12 repelling beads joined by 11 springs into a tree

Classical beads a to l move in three dimensions. Each of the springs ab, bc, bk, bl, cd, cf, ch, cj, de, fg, hi has the energy r²/2, and each of the 66 pairs of beads adds −ln r, r being their distance. Springs can cross. Enclose the lowest energy E₀.

Bounds are rounded outwards (lower ones down, upper ones up), the best c down, and energies in other dimensions up. Unless stated otherwise, gaps come from the printed bounds.

For any w > 0, −ln r ≥ m(w) − wr²/2 with m = (1 + ln w)/2, and equality at w = 1/r². Giving each pair a weight w leaves Σ m(w) plus a quadratic form in the positions, with the matrix Ω = L − L(w), where L is the springs' graph Laplacian and L(w) that of the weights. So Ω ⪰ 0 proves E₀ ≥ Σ m(w).

Equal weights. The degrees are 1, 4, 5, 2, 1, 2, 1, 2, 1, 1, 1, 1, and det(λ − L) = λ(λ − 1)²(λ² − 3λ + 1)²(λ⁵ − 14λ⁴ + 65λ³ − 116λ² + 73λ − 12). Its lowest nonzero root, 0.2515, must cover the eigenvalue 12w of L(w), so w = 0.02095 (rounded down) and E₀ ≥ −94.57.

Paths. There are 11, 19, 24, 12 pairs at graph distances D = 1, 2, 3, 4. Try w = c/D². By Cauchy–Schwarz a pair's r² is at most D times the sum of r² along a shortest path, so it loads each spring there by c/D, shared equally among such paths. The loads, divided by c, are
bc: 1 + 7/2 + 15/3 + 9/4 = 11.75
cd cf ch: 1 + 5/2 + 9/3 + 5/4 = 7.75
cj: 1 + 4/2 + 6/3 = 5
ab bk bl: 1 + 3/2 + 4/3 + 3/4 = 4.5833
de fg hi: 1 + 1/2 + 4/3 + 5/4 = 4.0833
Loads up to 1 keep Ω ⪰ 0, so c ≈ 0.08511. The unrounded c gives m ≈ −0.7319, −1.4251, −1.8305, −2.1182 and E₀ ≥ −104.48. Testing Ω directly allows c = 0.1552, for −84.66.

Free weights. E is convex in the Gram matrix of the beads, so its minimum in 11 dimensions is easy to find, and its unrounded distances give the best w, here rounded down.
pairs | D | r | w | m | r in 3D
ab bk bl | 1 | 1.900 | 0.277 | −0.1419 | 1.90–1.91
bc | 1 | 4.181 | 0.0571 | −0.9315 | 4.22
cd cf ch | 1 | 2.883 | 0.12 | −0.5601 | 2.81–2.93
cj | 1 | 1.603 | 0.389 | 0.0279 | 1.43
de fg hi | 1 | 1.842 | 0.294 | −0.1121 | 1.83–1.85
ac ck cl | 2 | 5.703 | 0.0307 | −1.2417 | 5.74–5.76
ak al kl | 2 | 2.285 | 0.191 | −0.3277 | 2.26–2.27
bd bf bh | 2 | 6.103 | 0.0268 | −1.3097 | 5.93–6.34
bj | 2 | 4.662 | 0.046 | −1.0396 | 4.29
ce cg ci | 2 | 4.725 | 0.0447 | −1.0539 | 4.64–4.79
df dh fh | 2 | 4.340 | 0.053 | −0.9687 | 4.14–4.58
dj fj hj | 2 | 3.406 | 0.0861 | −0.7261 | 2.97–4.20
ad af ah dk dl fk fl hk hl | 3 | 7.485 | 0.0178 | −1.5143 | 7.08–8.14
aj jk jl | 3 | 6.108 | 0.0268 | −1.3097 | 5.45–5.92
be bg bi | 3 | 7.669 | 0.017 | −1.5373 | 7.43–7.96
dg di ef eh fi gh | 3 | 5.846 | 0.0292 | −1.2668 | 5.57–6.12
ej gj ij | 3 | 5.097 | 0.0384 | −1.1298 | 4.68–6.02
ae ag ai ek el gk gl ik il | 4 | 8.948 | 0.0124 | −1.6950 | 8.37–9.81
eg ei gi | 4 | 7.093 | 0.0198 | −1.4610 | 6.78–7.43
Ω has the diagonal 0.193, 2.935, 3.968, 1.255, 0.471, 1.255, 0.471, 1.255, 0.471, 0.111, 0.193, 0.193, and exact elimination finds only the positive pivots 0.193, 0.225, 0.912, 0.897, 0.005, 0.639, 0.002, 0.06, 0.0009, 0.0004, 0.001. So E₀ ≥ −74.07. Weights of 14 digits (<0.01 s) give −73.99, and with the best of 150 descents in 3D,
−73.99 ≤ E₀ ≤ −73.73.

Relative to the spring energy, which the virial theorem fixes at 33, the gap is 63% with equal weights, 93% with paths, 33% with the best c and 0.79% with free weights. The relaxed optimum spans 6 dimensions (numerically), with Σx² = 124, 34.6, 34.6, 3.62, 2.61, 2.61 along its principal axes. The trial has Σx² = 129, 40.7, 34.2. Of the gap, from unrounded values, 1.1% is the quadratic form Ω, and the tangents lose 98.9%, led by the rows of dj (33.5%), ej (17.7%) and ae (11.3%). The best energies found in 1D (−59.78) and in 2D (−72.43) obey the same bound.